28 + 12 unequal charges on the sphere S⁵ with the inverse-cube repulsion 1/r³

40 classical particles lie on the unit sphere in ℝ⁶: 28 of kind A with charge q = 1 and 12 of kind B with charge q = 6. A pair at chord distance r has the energy qq′ times 1/r³. Enclose the lowest total energy E₀.

Bounds are rounded outwards (lower ones down, upper ones up). Unless stated otherwise, gaps come from the printed bounds, and shares of the gap are rounded so that they add up.

With t = x·y = 1 − r²/2, two unit charges have f(t) = 1/(2 − 2t)^(3/2). The zonal polynomials of S⁵ are P₁ = t, P₂ = (6t² − 1)/5, P₃ = (8t³ − 3t)/5, P₄ = (80t⁴ − 48t² + 3)/35, … By the addition theorem, Σ_ij z_i z_j P_k(t_ij) ≥ 0 for any weights z.

First take z = q. Then any h = Σ c_k P_k ≤ f with c₁, c₂, … ≥ 0 gives E₀ ≥ [10000c₀ − 460h(1)]/2, as Σq = 100 and Σq² = 460. That is the Delsarte–Yudin problem for M = 500/23 ≈ 21.739 equal particles. If their low multipoles vanished, a particle's partners would have Σ t^j = M⟨t^j⟩ − 1, with the uniform average ⟨t^j⟩, that is −1, 2.6232, −1, 0.3587, … The best h of degree m touches f at the nodes t of their Gauss or Radau rule, with weights w, and proves 230 Σ w f. The table uses the unrounded t and w.
m | t (w) | f(t) | lower bound
1 | −0.048 (20.74) | 0.3294 | 1571
2 | −1 (2.5), 0.082 (18.24) | 0.1250, 0.4021 | 1758
3 | −0.542 (6.99), 0.203 (13.75) | 0.1846, 0.4970 | 1868.1

A single h touches f at the same t for all pairs, whatever their charges. Instead give pairs of the kinds a and b their own h_ab = c_ab + Σ G_k[a, b] P_k ≤ f. If the matrices G_k are positive semidefinite, each multipole term T_k = ½ Σ_ij q_i q_j G_k[a_i, a_j] P_k(t_ij) is nonnegative, and E is a constant plus Σ_pairs qq′(f − h_ab) + Σ T_k. A certificate of degree 4, checked in interval arithmetic, is
h_AA = 0.52453 + 1.0494 P₁ + 1.2207 P₂ + 1.1054 P₃ + 0.5344 P₄
h_AB = 0.49454 + 0.8434 P₁ + 0.8076 P₂ + 0.4956 P₃ + 0.0939 P₄
h_BB = 0.45811 + 0.6815 P₁ + 0.5344 P₂ + 0.2222 P₃ + 0.0165 P₄
The G_k pass an exact positivity test, with determinants 0.0038, 0.00012, 5.2×10⁻⁷, 3.9×10⁻⁷. The constant is qq′c_ab for each pair, less ½q² Σ_k G_k[a, a] for each particle:
E₀ ≥ 378 × 0.52453 + 2016 × 0.49454 + 2376 × 0.45811 − 14 × 3.9099 − 216 × 1.4546 = 1914.80214.

Semidefinite programs give the best certificates. The middle columns are the dual optimum's nearest shell with at least 0.05 partners, as t (partners), and are uncertified.
degree | A around A | A around B | B around B | lower bound | seconds
1 | 0.024 (27) | −0.026 (28) | −0.078 (11) | 1574 | 0.08
2 | 0.204 (21.6) | 0.12 (25) | 0.028 (9.73) | 1767 | 0.1
4 | 0.511 (9.12) | 0.295 (17.58) | 0.082 (8.37) | 1914.86 | 0.2
5 | 0.519 (8.45) | 0.316 (16.37) | 0.076 (8.6) | 1921.0 | 0.2
9 | 0.519 (8.48) | 0.318 (16.06) | 0.084 (8.47) | 1922.6 | 0.4
16 | 0.519 (8.48) | 0.318 (16.06) | 0.084 (8.47) | 1922.63 | 0.8

The best of 800 numerical descents has its nearest pairs in these ranges (up to four in a row).
pairs | t (partners) | energy of all such pairs
A around A | 0.63 to 0.19 (9), 0.12 to −0.52 (16.14), −0.62 to −0.68 (0.79), −0.75 to −0.79 (1) | 199.87
A around B | 0.45 to 0.22 (14.67), 0.14 (0.33), −0.003 (0.33), −0.08 to −0.63 (11.83) | 893.83
B around B | 0.21 to 0.03 (8.33), −0.55 to −0.72 (2.67) | 839.30
So 1922.63 ≤ E₀ ≤ 1933.00. Relative to the correlation energy (the 1306 saved over random positions), the gap is 5.0% with a single h of degree 3, and with matrices 27% at degree 1, 13% at 2, 1.4% at 4, 0.92% at 5, 0.80% at 9 and 0.79% at 16.

From unrounded values, the last gap comes from f − h on AB pairs (29%), T₆ (16%), T₄ (15%), T₅ (12%) and other terms, each no larger (28% in all). In the degree-16 certificate, the top eigenvectors of G₁, G₂, …, times the charges, weight a B 4.68, 3.66, 2.4, 0.93, −0.58, −1.87 times as much as an A, against the charge ratio 6.